Counting the bound states of the well r⁴e^(−r²)

In the continuum in three dimensions, H = −∇² + V(r) (ħ = 1, mass ½), with V(r) = −80r⁴e^(−r²). For E = 0, −20 and −30, limit the number N(ℓ) of levels below E with angular momentum ℓ, and the total Σ(2ℓ + 1)N(ℓ).

Limits and their constants are rounded outwards to the digits shown (lower ones down, upper ones up), before being turned into whole counts. The tables' limits and the percentages come from the printed numbers.

In t = ln r, N(ℓ) counts the levels of −d²/dt² − q below −λ², where λ = ℓ + ½ and q = r²(E − V). At E = 0, q = 80r⁶e^(−r²), which peaks at r ≈ 1.7. As q ≤ 107.55 ≤ 10.5², only ℓ ≤ 9 can count (Hardy). Each nodal interval needs its own share of ∫q₊^p dt, where q₊ = max(q, 0) (Bargmann for p = 1, otherwise Glaser–Martin–Grosse–Thirring):
∫q₊ dt = 80, times 1/2, gives N ≤ 40.00/λ
∫q₊² dt = 6000, times 3/16, gives N ≤ 1125/λ³
∫q₊⁴ dt = 97453125/2 ≈ 4.8727×10⁷, times 945/8192, gives N ≤ 5621000/λ⁷
Solvable wells in t, with y ∝ r^b, give both limits. Pöschl and Teller's c + Ay/(1 + y)² has ⌈(√(A + b²/4) − 2√(λ² − c))/b − ½⌉ levels. A negative count means none. Interval arithmetic proves:
(a) Aimed at ℓ = 6, y = (r/1.7)³ allows q ≥ −145.48 + 1000y/(1 + y)², so N ≥ ⌈10.052 − 2√(λ² + 145.48)/3⌉.
(b) Aimed at ℓ = 0, y = (r/1.6)⁴ allows q ≥ −23.89 + 440y/(1 + y)², so N ≥ ⌈4.767 − √(λ² + 23.89)/2⌉.
(c) Aimed at ℓ = 6, y = (r/1.7)⁶ allows q ≤ 20.69 + 368y/(1 + y)², so N ≤ ⌈2.737 − √(λ² − 20.69)/3⌉ for λ² > 20.69.
(d) Aimed at ℓ = 0, y = (r/1.6)⁶ allows q ≤ 0.2 + 880y/(1 + y)², so N ≤ ⌈4.470 − √(λ² − 0.2)/3⌉.
The table has the three integral limits that depend on λ, which are to be rounded down, and the lettered ones, which are to be rounded up. Then come the range that all the limits prove, and the true N from a validated node count.
ℓ | p=1 | p=2 | p=4 | (a) | (b) | (c) | (d) | proved | N
0 | 80.0 | 9000 | 720000000 | 2.004 | 2.31 | none | 4.40 | 3–5 | 4
1 | 26.7 | 334 | 329000 | 1.94 | 2.21 | none | 3.993 | 3–4 | 3
2 | 16.0 | 72.0 | 9210 | 1.84 | 2.02 | none | 3.66 | 3–4 | 3
3 | 11.5 | 26.3 | 874 | 1.67 | 1.76 | none | 3.32 | 2–4 | 3
4 | 8.89 | 12.4 | 151 | 1.46 | 1.44 | none | 2.98 | 2–3 | 2
5 | 7.28 | 6.77 | 36.93 | 1.21 | 1.08 | 1.71 | 2.65 | 2 | 2
6 | 6.16 | 4.10 | 11.5 | 0.91 | 0.70 | 1.19 | 2.31 | 1–2 | 2
7 | 5.34 | 2.67 | 4.22 | 0.58 | 0.29 | 0.75 | 1.98 | 1 | 1
8 | 4.71 | 1.84 | 1.76 | 0.21 | −0.14 | 0.35 | 1.65 | 1 | 1
9 | 4.22 | 1.32 | 0.81 | −0.19 | −0.58 | −0.04 | 1.31 | 0 | 0
The total, 147, is bracketed by 3 + 9 + 15 + 14 + 18 + 22 + 13 + 15 + 17 = 126 and 5 + 12 + 20 + 28 + 27 + 22 + 26 + 15 + 17 = 172. For ℓ ≤ 9, Bargmann alone allows 761, and all the integrals 552. Numerically, as λ rises from ½, N drops at λ ≈ 0.69, 3.85, 6.62 and 9.19. These have Σλ ≈ 20.35 and Σλ³ ≈ 1124, which are 51% and 99.9% of their Lieb–Thirring limits, 40.00 and 1125.

At E = −20, q = 80r⁶e^(−r²) − 20r², which peaks at r ≈ 1.6 and vanishes at 0.845 and 2.08. As q ≤ 52.61 ≤ 7.5², only ℓ ≤ 6 can count. The integrals are about 25.482, 1003.3 and 2016200, so N ≤ 12.75/λ, 188.2/λ³ and 232600/λ⁷.
Morse's c + A(2y − y²) has ⌈(√A − √(λ² − c))/|b| − ½⌉ levels.
(a) Aimed at ℓ = 4, y = (r/1.6)^(5/2) allows q ≥ −40.09 + 92(2y − y²), so N ≥ ⌈3.336 − 2√(λ² + 40.09)/5⌉.
(b) Aimed at ℓ = 0, y = (r/1.6)² allows q ≥ −62.02 + 110(2y − y²), so N ≥ ⌈4.744 − √(λ² + 62.02)/2⌉.
(c) Aimed at ℓ = 4, y = (r/1.6)⁶ allows q ≤ 0.14 + 216y/(1 + y)², so N ≤ ⌈2.000 − √(λ² − 0.14)/3⌉.
(d) Aimed at ℓ = 0, y = (r/1.5)⁸ allows q ≤ 276y/(1 + y)², so N ≤ ⌈1.637 − λ/4⌉.
ℓ | p=1 | p=2 | p=4 | (a) | (b) | (c) | (d) | proved | N
0 | 25.5 | 1510 | 29800000 | 0.79 | 0.79 | 1.89 | 1.52 | 1–2 | 1
1 | 8.50 | 55.8 | 13700 | 0.73 | 0.73 | 1.52 | 1.27 | 1–2 | 1
2 | 5.10 | 12.1 | 382 | 0.61 | 0.61 | 1.18 | 1.02 | 1–2 | 1
3 | 3.65 | 4.39 | 36.2 | 0.44 | 0.43 | 0.85 | 0.77 | 1 | 1
4 | 2.84 | 2.07 | 6.23 | 0.22 | 0.20 | 0.51 | 0.52 | 1 | 1
5 | 2.32 | 1.14 | 1.53 | −0.02 | −0.06 | 0.18 | 0.27 | 0–1 | 1
6 | 1.97 | 0.69 | 0.48 | −0.30 | −0.37 | −0.16 | 0.02 | 0 | 0
The total, 36, is bracketed by 1 + 3 + 5 + 7 + 9 = 25 and 2 + 6 + 10 + 7 + 9 + 11 = 45.

At E = −30, q = 80r⁶e^(−r²) − 30r², which peaks at r ≈ 1.5 and vanishes at 1.01 and 1.86. As q ≤ 28.59 ≤ 5.5², only ℓ ≤ 4 can count. The integrals are about 10.4141, 228.55 and 137740, so N ≤ 5.208/λ, 42.86/λ³ and 15890/λ⁷.
(a) Aimed at ℓ = 0, y = (r/1.5)² allows q ≥ −65.08 + 90(2y − y²), so N ≥ ⌈4.243 − √(λ² + 65.08)/2⌉.
(b) Aimed at ℓ = 0, y = (r/1.5)⁸ allows q ≤ 116y/(1 + y)², so N ≤ ⌈0.937 − λ/4⌉.
ℓ | p=1 | p=2 | p=4 | (a) | (b) | proved | N
0 | 10.5 | 343 | 2040000 | 0.20 | 0.82 | 1 | 1
1 | 3.48 | 12.7 | 931 | 0.14 | 0.57 | 1 | 1
2 | 2.09 | 2.75 | 26.1 | 0.02 | 0.32 | 1 | 1
3 | 1.49 | 0.9997 | 2.47 | −0.16 | 0.07 | 0 | 0
4 | 1.16 | 0.48 | 0.43 | −0.38 | −0.18 | 0 | 0
The total is exactly 1 + 3 + 5 = 9.